Exactly solvable pieces for the spin-1/2 Heisenberg model on a bond-depleted square lattice, J = (1, 1, 1/2, 1/2)

Spins 1/2 sit on an infinite square lattice with 3/10 of its bonds removed. Its 2D cell has five sites (A1, A2, B1, B2, C), and A1(1,0) is A1 shifted by (1,0) cells. Each cell's seven bonds form four symmetry classes:
class 1, J₁ = 1: A1–A1(1,0), A2–A2(1,0) (making chains)
class 2, J₂ = 1: A1–B1, A2–B2(0,1) (making dimers)
class 3, J₃ = 1/2: A1–C, A2–C (making three-site paths)
class 4, J₄ = 1/2: B1–B2 (making dimers)
H = Σ J Sᵢ·Sⱼ counts each bond once, with ħ = 1. Bound the ground-state energy per site, e.

Decimal bounds are rounded outwards (lower ones down, upper ones up). Gaps and percentages come from the printed numbers.

Let cₖ be the mean of ⟨S·S⟩ over class k. The classes have 2/5, 2/5, 2/5 and 1/5 bonds per site, so e = (2/5)c₁ + (2/5)c₂ + (1/5)c₃ + (1/10)c₄. An operator inequality on a small piece, averaged over its symmetry copies, constrains c₁, c₂, c₃ and c₄ in any state. Minimizing e under such constraints gives a lower bound. A piece's sites are numbered as listed, and a sum of spins shares its letter with its quantum number.

Single bonds allow −3/4 ≤ c₁, c₂, c₃, c₄ ≤ 1/4, so e ≥ −33/40, with the optimum c = (−3/4, −3/4, −3/4, −3/4).

Stars.
(a) On the two-arm star {B1, A1, B2}, K = S₂+S₃ and T = S₁+K give S₁·K = (1/2)T(T+1) − (1/2)K(K+1) − 3/8, with minimum −1 at (K, T) = (1, 1/2) (next 0 at (0, 1/2), then 1/2 at (1, 3/2)). Its bonds 1–2 (class 2) and 1–3 (class 4) give c₂ + c₄ ≥ −1, which the last optimum's −3/2 violates.
(b) On the three-arm star {A1, B1, A1(1,0), A1(−1,0)}, K = S₂+S₃+S₄ and T = S₁+K give S₁·K = (1/2)T(T+1) − (1/2)K(K+1) − 3/8, with minimum −5/4 at (K, T) = (3/2, 1) (next −3/4 at (1/2, 0), then 1/4 at (1/2, 1)). Its bonds 1–3, 1–4 (class 1) and 1–2 (class 2) give 2c₁ + c₂ ≥ −5/4, which the last optimum's −9/4 violates.
(c) The three-arm star {A1, B1, C, A1(1,0)} has the levels of (b). Its bonds 1–4 (class 1), 1–2 (class 2) and 1–3 (class 3) give c₁ + c₂ + c₃ ≥ −5/4, which the last optimum's −9/4 violates.
By (a), (b) and (c), e = (1/10)(c₂ + c₄) + (1/10)(2c₁ + c₂) + (1/5)(c₁ + c₂ + c₃) ≥ −1/10 − 1/8 − 1/4 = −19/40, now at c = (−1/4, −3/4, −1/4, −1/4).

Trial states give upper bounds.
Put B1 and C down and A1, A2 and B2 up, reversing with each step along the first or second axis. Then 2 of 2, 2 of 2, 2 of 2 and 1 of 1 bonds are antiparallel, so c = (−1/4, −1/4, −1/4, −1/4) and e ≤ −11/40 = −0.275.
On each antiparallel bond, with i up and j down, now apply exp(−2iθ SˣᵢSʸⱼ), and write s = sin θ, u = cos θ. These gates commute, and a partner of spin S shortens a site's mean spin by u^(2S). Summing 2S over a site's partners gives m = 4 (A1, A2) and 2 (B1, B2, C). With g = uᵐ⁻¹, a gated bond's ⟨S·S⟩ is multiplied by gᵢgⱼ + s(gᵢ + gⱼ):
  c₁ = −(1/4)u⁶ − (1/2)su³
  c₂ = −(1/4)u⁴ − (1/4)su − (1/4)su³
  c₃ = −(1/4)u⁴ − (1/4)su − (1/4)su³
  c₄ = −(1/4)u² − (1/2)su
At s = 0.33, c ≈ (−0.3157, −0.3458, −0.3458, −0.3785) and e ≤ −0.3716.
Or isolate the bonds {A1, B1} and {A2, B2(0,1)}, repeated in every cell, and leave the other spin unpolarized. Rotation-averaged ground states make all other bonds vanish. So e ≤ (−2 × 3/4)/5 = −3/10 = −0.3.

Each row keeps the pieces above it, except in the last column. Gaps run from the exact fractions above to the −0.3716 of the gated state, relative to its magnitude.
pieces added | inequalities kept for these pieces (the strongest for each left side) | e ≥ | gap | e ≥ from these and single bonds
single bonds | 8 | −0.8250 | 122% | −0.8250
stars | 10 | −0.4750 | 28% | −0.4750
Of the inequalities kept in all rows together, seven aren't printed above, as no bound in the table needs them.

So −0.4750 ≤ e ≤ −0.3716. The gated state leaves slack 0.2757 in (a), 0.2728 in (b) and 0.2427 in (c). Multiplied by 1/10, 1/10 and 1/5, that is 27%, 26% and 47% of the gap of 0.1034.

Varying J₂ alone also uses:
  2c₁ + c₃ ≥ −5/4, from equal weights on the three-arm star {A1, C, A1(1,0), A1(−1,0)}
  2c₁ + c₂ + c₃ ≥ −3/2, from equal weights on the four-arm star {A1, B1, C, A1(1,0), A1(−1,0)}
The bound is then a broken line:
J₂ | optimal c | e ≥
0 to 3/4 | (−3/8, −1/4, −1/2, −3/4) | −13/40 − (1/10)J₂
3/4 to 2 | (−1/4, −3/4, −1/4, −1/4) | −7/40 − (3/10)J₂